Lattice gas on the breathing pyrochlore lattice, with V₁, V₂ and W

The infinite breathing pyrochlore lattice has sites (0,0,0), (2,2,0), (2,0,2), (0,2,2), repeated with periods (5,5,0), (5,0,5) and (0,5,5), with metric R² = x² + y² + z². Each site has an occupation n = 0 or 1, and H = Σ V nᵢnⱼ + Σ W nᵢnⱼnₖ, counting each pair once, with couplings labelled by symmetry class. W acts on every image of the equilateral triangle (−3,0,−3), (−3,−3,0), (0,0,0) (1 per site).

class | R² | example | pairs per site
1 | 8 | (0,0,0) to (2,2,0) | 3/2
2 | 18 | (−3,−3,0) to (0,0,0) | 3/2

Bound the least energy per site E₀ at each density θ from 0 to 1, for (V₁, V₂, W) = (6, −1, −1), (8, 4, −1), (−10, 1, 1), (5, 2, −2) and (20, −3, 3).

With spatial averages θ = ⟨n⟩, P = ⟨nᵢnⱼ⟩ and T = ⟨nᵢnⱼnₖ⟩, the energy per site is E = (3/2)V₁P₁ + (3/2)V₂P₂ + WT. An inequality that holds in every state of a small cluster can be averaged over all the cluster's symmetry images. That makes it a linear constraint on these moments in any configuration, periodic or not. Below, a, b, c, … are the values on a cluster's sites, in order, and brackets give the classes of their pairs. Coexisting domains of two structures attain the chord between their points (θ, E). Kanamori's method proves a chord to be E₀ by writing E minus the chord as a sum of nonnegative terms.

For (6, −1, −1), E = 9P₁ − (3/2)P₂ − T. A search of periodic cells suggests these structures, with moments (θ, P₁, P₂, T):
I: the empty lattice; (0, 0, 0, 0); E = 0
II: particles only at (0,−3,−3), (−3,0,−3), (−3,−3,0), (0,0,0), with periods (10,0,0), (0,10,0), (0,0,10) (16-site cell, space group P-43m); (1/4, 0, 1/4, 1/4); E = −5/8
III: particles only where y ≡ 0, 7 mod 10 (8-site cell, space group P-4m2); (1/2, 1/6, 1/2, 1/2); E = 1/4
IV: vacancies only at (0,−3,−3), (−3,0,−3), (−3,−3,0), (0,0,0), with periods (10,0,0), (0,10,0), (0,0,10) (16-site cell, space group P-43m); (3/4, 1/2, 3/4, 3/4); E = 21/8
V: the full lattice; (1, 1, 1, 1); E = 13/2

On the equilateral triangle a (−3,0,−3), b (−3,−3,0), c (0,0,0) [all pairs in class 2; abc in T], ⟨ab(1−c) + ac(1−b) + bc(1−a)⟩ = 3P₂ − 3T, so L₁ = P₂ − T ≥ 0.
On the sites of L₁, ⟨a(1−b)(1−c) + b(1−a)(1−c) + c(1−a)(1−b)⟩ = 3θ − 6P₂ + 3T, so L₂ = θ − 2P₂ + T ≥ 0.
Chord I–II is exact, as E + (5/2)θ = (7/2)L₁ + (5/2)L₂ + 9P₁ ≥ 0.
On the regular tetrahedron a (0,0,0), b (2,2,0), c (2,0,2), d (0,2,2) [all pairs in class 1], the integer N = a+b+c+d has ⟨N⟩ = 4θ and ⟨N²⟩ = 4θ + 12P₁, so (N−1)(N−2) ≥ 0 gives L₃ = 1 − 4θ + 6P₁ ≥ 0.
Chord II–III is exact, as E − ((7/2)θ − 3/2) = (7/2)L₁ + (5/2)L₂ + (3/2)L₃ ≥ 0.
On the sites of L₃, N = a+b+c+d has ⟨N⟩ = 4θ and ⟨N²⟩ = 4θ + 12P₁, so (N−2)(N−3) ≥ 0 gives L₄ = 3 − 8θ + 6P₁ ≥ 0.
Chord III–IV is exact, as E − ((19/2)θ − 9/2) = (7/2)L₁ + (5/2)L₂ + (3/2)L₄ ≥ 0.
On (0,0,0), (2,2,0) [in class 1], L₅ = ⟨(1−a)(1−b)⟩ = 1 − 2θ + P₁ ≥ 0.
Chord IV–V is exact, as E − ((31/2)θ − 9) = (7/2)L₁ + (5/2)L₂ + 9L₅ ≥ 0.

So at chemical potential μ the ground state has θ = 1/4 for −5/2 < μ < 7/2, θ = 1/2 for 7/2 < μ < 19/2 and θ = 3/4 for 19/2 < μ < 31/2. A linear program at fixed θ also bounds E₀, starting from the range that the one-site moment leaves each term alone (Fréchet's inequalities). The table gives its bound at the θ of II, III and IV as larger clusters are admitted, and the worst gap there, relative to the 3/2 by which III beats a random arrangement with the same θ, which has E = 7/4.

θ | 1/4 | 1/2 | 3/4 | gap
each term alone (Fréchet) | −5/8 | −5/4 | 21/8 | 100%
plus L on ≤ 3 sites | −5/8 | −5/4 | 21/8 | 100%
plus L on ≤ 4 sites | −5/8 | 1/4 | 21/8 | 0

For (8, 4, −1), E = 12P₁ + 6P₂ − T. The candidates are:
I: θ = 0, E = 0
VI: particles only where x − z ≡ 3 mod 5 (4-site cell, space group R3m); (1/4, 0, 0, 0); E = 0
VII: particles only where x ≡ 2 mod 5 (4-site cell, space group Imm2); (1/2, 1/6, 1/6, 0); E = 3
VIII: vacancies only where x − z ≡ 3 mod 5 (4-site cell, space group R3m); (3/4, 1/2, 1/2, 1/4); E = 35/4
V: θ = 1, E = 17

Chord I–VI is exact, as E = L₁ + 12P₁ + 5P₂ ≥ 0.
On the regular tetrahedron a (0,−3,−3), b (−3,0,−3), c (−3,−3,0), d (0,0,0), add these lines, whose means follow the arrows:
  −4(a + b + c + d) → −16θ
  4(ab + ac + ad + bc + bd + cd) → 24P₂
  −3(abc + abd + acd + bcd) → −12T
Over 2⁴ states the least sum is −4, so L₆ = 1 − 4θ + 6P₂ − 3T ≥ 0.
Chord VI–VII is exact, as E − (12θ − 3) = 2L₃ + L₆ + 2T ≥ 0.
On the sites of L₁, L₇ = ⟨(1−a)(1−b)(1−c)⟩ = 1 − 3θ + 3P₂ − T ≥ 0.
On the regular tetrahedron a (0,−3,−3), b (−3,0,−3), c (−3,−3,0), d (0,0,0) [all pairs in class 2], N = a+b+c+d has ⟨N⟩ = 4θ and ⟨N²⟩ = 4θ + 12P₂, so (N−2)(N−3) ≥ 0 gives L₈ = 3 − 8θ + 6P₂ ≥ 0.
Chord VII–VIII is exact, as E − (23θ − 17/2) = 2L₄ + L₇ + (1/2)L₈ ≥ 0.
Chord VIII–V is exact, as E − (33θ − 16) = 3L₂ + 12L₅ + 4L₇ ≥ 0.
So θ = 1/4 for 0 < μ < 12, θ = 1/2 for 12 < μ < 23 and θ = 3/4 for 23 < μ < 33.

For (−10, 1, 1), E = −15P₁ + (3/2)P₂ + T. The candidates are:
I: θ = 0, E = 0
IX: particles only at (0,0,0), (2,2,0), (2,0,2), (0,2,2), with periods (10,0,0), (0,10,0), (0,0,10) (16-site cell, space group P-43m); (1/4, 1/4, 0, 0); E = −15/4
X: particles only where y ≡ 0 mod 2 (8-site cell, space group P-4m2); (1/2, 1/2, 1/6, 0); E = −29/4
XI: vacancies only at (0,0,0), (2,2,0), (2,0,2), (0,2,2), with periods (10,0,0), (0,10,0), (0,0,10) (16-site cell, space group P-43m); (3/4, 3/4, 1/2, 1/4); E = −41/4
V: θ = 1, E = −25/2

On the sites of L₅, L₉ = ⟨b(1−a)⟩ = θ − P₁ ≥ 0.
Chord I–IX is exact, as E + 15θ = 15L₉ + (3/2)P₂ + T ≥ 0.
Chord IX–X is exact, as E − (−14θ − 1/4) = (1/4)L₆ + 15L₉ + (7/4)T ≥ 0.
On the sites of L₆, add:
  a + b + c + d → 4θ
  −2(ab + ac + ad + bc + bd + cd) → −12P₂
  3(abc + abd + acd + bcd) → 12T
Over 2⁴ states the least sum is 0, so L₁₀ = θ − 3P₂ + 3T ≥ 0.
Chord X–XI is exact, as E − (−12θ − 5/4) = (5/12)L₈ + 15L₉ + (1/3)L₁₀ ≥ 0.
Chord XI–V is exact, as E − (−9θ − 7/2) = (9/2)L₂ + (7/2)L₇ + 15L₉ ≥ 0.
So θ = 1/4 for −15 < μ < −14, θ = 1/2 for −14 < μ < −12 and θ = 3/4 for −12 < μ < −9.

For (5, 2, −2), E = (15/2)P₁ + 3P₂ − 2T. The candidates are:
I: θ = 0, E = 0
VI: θ = 1/4, E = 0
XII: particles only where 3x + z ≡ 0, 3, 6, 7, 11, 12 mod 15 (12-site cell, space group C2); (1/2, 1/6, 1/3, 1/3); E = 19/12
XIII: vacancies only where 2x + z ≡ 0, 9, 12 mod 15 (12-site cell, space group Cm); (3/4, 1/2, 2/3, 2/3); E = 53/12
V: θ = 1, E = 17/2

Chord I–VI is exact, as E = 2L₁ + (15/2)P₁ + P₂ ≥ 0.
Chord VI–XII is exact, as E − ((19/3)θ − 19/12) = L₁ + (5/4)L₃ + (1/3)L₆ ≥ 0.
Chord XII–XIII is exact, as E − ((34/3)θ − 49/12) = L₁ + (5/4)L₄ + (1/3)L₆ ≥ 0.
Chord XIII–V is exact, as E − ((49/3)θ − 47/6) = L₁ + (15/2)L₅ + (1/3)L₆ ≥ 0.
So θ = 1/4 for 0 < μ < 19/3, θ = 1/2 for 19/3 < μ < 34/3 and θ = 3/4 for 34/3 < μ < 49/3. At θ = 1/2 the linear program's bound, with Fréchet's inequalities always kept, drops from 19/12 to 3/2 without L₁ and 3/2 without L₆. No other single L matters there.

For (20, −3, 3), E = 30P₁ − (9/2)P₂ + 3T. The candidates are:
I: θ = 0, E = 0
XIV: particles only where 2x + z ≡ 1, 4, 7 mod 15 (12-site cell, space group Cm); (1/4, 0, 1/6, 1/12); E = −1/2
XV: particles only where 3x + z ≡ 0, 3, 5, 8, 11, 12 mod 15 (12-site cell, space group C2); (1/2, 1/6, 1/3, 1/6); E = 4
VIII: θ = 3/4, E = 27/2
V: θ = 1, E = 57/2

Chord I–XIV is exact, as E + 2θ = (3/2)L₂ + (1/2)L₁₀ + 30P₁ ≥ 0.
Chord XIV–XV is exact, as E − (18θ − 5) = (3/2)L₂ + 5L₃ + (1/2)L₁₀ ≥ 0.
Chord XV–VIII is exact, as E − (38θ − 15) = (3/2)L₂ + 5L₄ + (1/2)L₁₀ ≥ 0.
Chord VIII–V is exact, as E − (60θ − 63/2) = (9/2)L₂ + 30L₅ + (3/2)L₇ ≥ 0.
So θ = 1/4 for −2 < μ < 18, θ = 1/2 for 18 < μ < 38 and θ = 3/4 for 38 < μ < 60. At θ = 1/2 the linear program's bound drops from 4 to 15/4 without L₂ and 31/8 without L₁₀. No other single L matters there.

The searches whose results were kept took 0.7 s.